Classical spins with pseudo-dipolar and off-diagonal terms on the diamond lattice, with J₁, P₁ and Γ₂

The infinite diamond lattice has sites (0,0,0), (1,1,1), repeated with periods (2,2,0), (2,0,2) and (0,2,2), with metric R² = x² + y² + z². Each site has a classical unit vector S in three dimensions, and each pair of class 1 has the energy J₁ S·S′ + P₁(n·S)(n·S′) and each pair of class 2 has the energy −Γ₂ n_αn_β(S_αS′_β + S_βS′_α). For the separation (x, y, z) from S to S′, n is the shortest integer vector along it, and α, β are the axes on which n is not zero.

class | R² | example | pairs per site
1 | 3 | (0,0,0) to (1,1,1) | 2
2 | 8 | (0,0,0) to (2,2,0) | 6

Bound the ground-state energy per site, E₀, for (J₁, P₁, Γ₂) = (−2, 1, 1), (5, −3, 1), (−1, 1, −1) and (6, 1, 3).

Decimal bounds are rounded outwards (lower ones down, upper ones up). Gaps come from the printed bounds.

The Luttinger–Tisza method relaxes |S| = 1 on every site to ⟨|S|²⟩ = 1 on average. The energy is then a quadratic form in Fourier modes, so E₀ ≥ min λ(k), where λ is the lowest eigenvalue of Λ = ½ Σ M e^(ik·r), summed over the separations r from one sublattice to another, with M the matrix of a bond S·MS′. Here k·r = ux + vy + wz, and the sublattices are those of (0,0,0) and (1,1,1). The nonzero upper entries are
Λ(1x,1y) = Λ(2x,2y) = 2Γ₂ sin 2u sin 2v
Λ(1x,1z) = Λ(2x,2z) = 2Γ₂ sin 2u sin 2w
Λ(1x,2x) = Λ(1y,2y) = Λ(1z,2z) = 2J₁(cos u cos v cos w − i sin u sin v sin w) + 2P₁(cos u cos v cos w − i sin u sin v sin w)
Λ(1x,2y) = Λ(1y,2x) = 2P₁(i cos u cos v sin w − sin u sin v cos w)
Λ(1x,2z) = Λ(1z,2x) = 2P₁(i cos u sin v cos w − sin u cos v sin w)
Λ(1y,1z) = Λ(2y,2z) = 2Γ₂ sin 2v sin 2w
Λ(1y,2z) = Λ(1z,2y) = −2P₁(cos u sin v sin w − i sin u cos v cos w)

Symmetric points of the zone, with some exact eigenvalues, are:
k₁ = (0°, 0°, 0°): −2J₁ − 2P₁ (×3), 2J₁ + 2P₁ (×3)
k₂ = (90°, 0°, 0°): −2P₁ (×2), 0 (×2), 2P₁ (×2)
k₃ = (90°, 45°, 0°): −2P₁ (×2), 0 (×2), 2P₁ (×2)
k₄ = (45°, 45°, 45°): −J₁ − 2P₁ − 2Γ₂ (×2), J₁ + 2P₁ − 2Γ₂ (×2), J₁ − P₁ + 4Γ₂, P₁ + 4Γ₂ − J₁

For (−2, 1, 1), the largest singular value of M is 2 in class 1 and 1 in class 2, so term by term E₀ ≥ −2·2 − 6·1 = −10.
In floating point, λ = −2, −2, −2, −2 at the symmetric points. The least found is −5/2, at k = (30°, 30°, 15°). A grid of N steps along each reciprocal period misses at most B(2π/N)²/8, where B sums bounds on Λ's second derivatives in those phases. With B = 75/8, the grids N = 8, 64, 256 (refined only where needed, in interval arithmetic) have the least λ = −2.4725, −2.4996, −2.49997, and so prove E₀ ≥ −3.20, −2.511, −2.5007, in 30 s.
Coplanar spins with periods (2,0,2), (0,2,2), (4,4,−4), pointing along [1,−1,0] at (0,0,0); [0,−1,−1] at (1,1,1); [−1,0,−1] at (4,0,0); [0,1,1] at (0,0,4); [−1,1,0] at (5,1,1); [1,0,1] at (1,1,5), have energies per site, coupling by coupling, of (−2, 1, −3/2) and E = −5/2. So −2.5007 ≤ E₀ ≤ −5/2. Relative to the size of the upper bound, the gaps were 300% (terms) and 0.028% (Luttinger–Tisza, all from the grid and rounding).

For (5, −3, 1), the largest singular value of M is 5 in class 1 and 1 in class 2, so term by term E₀ ≥ −2·5 − 6·1 = −16.
Here λ = −4, −6, −6, −4 at the symmetric points. The least found is −6.0804, at k = (90°, 17.7°, 17.7°). With B = 15, the grids N = 8, 64, 8192 have the least λ = −6.0611, −6.0800, −6.0804, and so prove E₀ ≥ −7.3, −6.099, −6.0805, in 20 s. The eigenvector there is elliptical, with axis ratio 0.38 on the first sublattice.
Coplanar spins with periods (2,0,2), (2,0,−2), (0,4,0), pointing along [−1,0,0] at (0,0,0); [0,0,−1] at (1,1,1); [1,0,0] at (2,2,0); [0,0,1] at (3,3,1), have energies (0, −6, 0) and E = −6. So −6.0805 ≤ E₀ ≤ −6. The gaps were 167% (terms) and 1.3% (Luttinger–Tisza).

For (−1, 1, −1), the largest singular value of M is 2 in class 1 and 1 in class 2, so term by term E₀ ≥ −2·2 − 6·1 = −10.
Here λ = 0, −2, −2, −6 at the symmetric points. The least found is −6, at k₄. With B = 33/4, the grids N = 8, 64, 8192 each have the least λ = −6, and so prove E₀ ≥ −6.64, −6.0100, −6.0001, in 0.3 s.
Collinear spins with periods (2,0,2), (0,2,2), (2,2,−4), pointing along [−1,−1,1] at (0,0,0), (1,1,1); [1,1,−1] at (4,0,0), (5,1,1), have energies (−1, −1, −4) and E = −6. So −6.0001 ≤ E₀ ≤ −6. The gaps were 67% (terms) and 0.0017% (Luttinger–Tisza, all from the grid and rounding).

For (6, 1, 3), the largest singular value of M is 9 in class 1 and 3 in class 2, so term by term E₀ ≥ −2·9 − 6·3 = −36.
Here λ = −14, −2, −2, −14 at the symmetric points. The least found is −31/2, at k = (30°, 30°, 0°). With B = 225/8, the grids N = 8, 64, 8192 have the least λ = −15.2807, −15.49612, −15.5000, and so prove E₀ ≥ −17.5, −15.531, −15.5001, in 3 s. The eigenvector there is linearly polarized.
Coplanar spins, optimized in the 8-site cell with periods (2,0,2), (0,2,2), (4,6,−6) (directions not listed), have energies (−9.47230, −1.92946, −3.00000) and E ≤ −14.4017. Coplanar spins at azimuth k·r + φ on the site at r (one φ for each sublattice), with k = (24.5°, 24.5°, 24.5°), φ = (0°, −171.2°), all at polar angle 90° (as whenever none is given), turning right-handedly about (1,1,1) and averaged over a common phase, have energies (−9.06618, −1.92538, −3.41752) and E ≤ −14.4090. So −15.5001 ≤ E₀ ≤ −14.4090. The gaps were 150% (terms) and 7.6% (Luttinger–Tisza).